Completing the square for H₆⁵⁺ as a 3-pointed star

Nuclei 1–3 (charge 1) are at height z = 0, 0.9 from the z axis, at azimuths 0°, 120° and 240°; nuclei 4–6 (charge 1) are at height z = 0, 1.5 from the z axis, at azimuths 60°, 180° and 300°. They are held fixed. An electron in ℝ³, at distances r₁, …, r₆ from them, has H = −½Δ − 1/r₁ − … − 1/r₆ in atomic units. We bound its ground energy E from below by an inequality that holds point by point.

Bounds are rounded outwards (lower ones down, upper ones up). Gaps, and the percentages of them closed, come from the printed numbers.

For any real vector field F, ‖∇ψ + Fψ‖² ≥ 0 shows that E is at least the infimum of W = V + ½div F − ½|F|², V being H's potential. With unit vectors uᵢ pointing away from the nuclei, div uᵢ = 2/rᵢ. So F = u₁ + u₂ + u₃ + u₄ + u₅ + u₆ cancels V exactly, but reaches |F| = 6 far away and proves only E ≥ −18.

The point group D₃h makes the sites within {1–3} and {4–6} equivalent. The distances are
site | to 1 | to 2 | to 3 | to 4 | to 5 | to 6
1 | 0 | 1.56 | 1.56 | 1.31 | 2.4 | 1.31
4 | 1.31 | 1.31 | 2.4 | 0 | 2.60 | 2.60

Keep those cusps but let F = Σ fᵢuᵢ weaken with tᵢ = rᵢ/(rᵢ + 1.5). Then V + ½div F = Σ [(fᵢ − Zᵢ)/rᵢ + ½uᵢ·∇fᵢ], Zᵢ being the charges. Tuning the coefficients, and then searching among round ones nearby, gives
f₁ = 1 − 2t₁ − t₁² + 1.5t₁(t₂+t₃) + 2t₁(t₄+t₆) + 0.5t₁t₅,
f₄ = 1 − 2t₄ − 5t₄² + t₄(t₁+t₂) − t₄t₃,
and the others by symmetry. Far away every t is 1, so Σ fᵢ = 3×5.5 + 3×(−5) = 1.5 and W = −1.125. At some nearer points, in floating point, with W from the two rounded columns before it:
point | all tᵢ | all fᵢ | V + ½div F | ½F² | W
centroid | 0.38 0.38 0.38 0.50 0.50 0.50 | 1.38 1.38 1.38 −1.06 −1.06 −1.06 | −3.976 | 0.000 | −3.976
midway 1–4 | 0.30 0.46 0.56 0.30 0.62 0.57 | 1.39 1.44 1.62 −0.01 −1.69 −1.50 | −3.639 | 0.341 | −3.980
midway 1–2 | 0.34 0.34 0.47 0.41 0.54 0.54 | 1.36 1.36 1.44 −0.58 −1.29 −1.29 | −3.951 | 0.037 | −3.988
midway 1–5 | 0.44 0.35 0.35 0.53 0.44 0.53 | 1.41 1.36 1.36 −1.21 −0.77 −1.21 | −3.964 | 0.010 | −3.974
midway 4–5 | 0.49 0.09 0.49 0.46 0.46 0.60 | 1.36 1.14 1.36 −0.96 −0.96 −1.47 | −3.683 | 0.052 | −3.735
At a nucleus W stays finite, but can depend on the direction of approach: −3.86 ± 0.30 at 1 and −3.84 ± 0.10 at 4. The lowest value that a search finds is −4.201, at the distances 1.0, 1.0, 1.7, 0.97, 2.1, 2.1 from the nuclei. Points prove nothing between them, so interval arithmetic covers space, up to symmetry, with about 60000 boxes, and proves W ≥ −4.21 in all of them and beyond. Hence E ≥ −4.21.

W is concave in the coefficients, so tuning them is a convex problem. The proved floors below come from unrounded coefficients, tuned with a penalty on their size and a margin far away to spare boxes; the last column is the optimum without those, on sample points and uncertified. If ten million boxes give no proof, the penalty is raised, and the table counts only the last try. Gaps are measured from the top of −3.9937 ≤ E ≤ −3.9926, which 19 Sturmian shells give in 2.2 s.
terms in fᵢ | coefficients | E ≥ | gap/(−E) | boxes | time | optimum
tᵢ | 2 | −5.7 | 43% | 1000 | 0.5 s | −5.68
up to tᵢ² | 4 | −4.77 | 19% | 100000 | 0.5 s | −4.75
up to tᵢ⁴ | 8 | −4.53 | 13% | 20000 | 0.4 s | −4.32
up to tᵢ², tᵢtⱼ | 10 | −4.059 | 1.7% | 1000000 | 14 s | −4.056
up to tᵢ³, tᵢtⱼ | 12 | −4.037 | 1.1% | 1000000 | 7.7 s | −4.035
up to tᵢ⁴, tᵢtⱼ, tᵢ²tⱼ, tᵢtⱼ² | 26 | −4.012 | 0.49% | 9000000 | 64 s | −4.001

From the optimum −4.75, two more powers of tᵢ close 57% of the gap, and the products tᵢtⱼ instead close 92%. Leaving out one product and its symmetric partners lowers the optimum −4.056 to −4.102 for t₁t₄ (1.31 apart) and −4.069 for t₄t₅ (2.60 apart), but widens the fourth row's optimal gap by under a fifth for t₁t₂ (1.56 apart) or t₁t₅ (2.4 apart).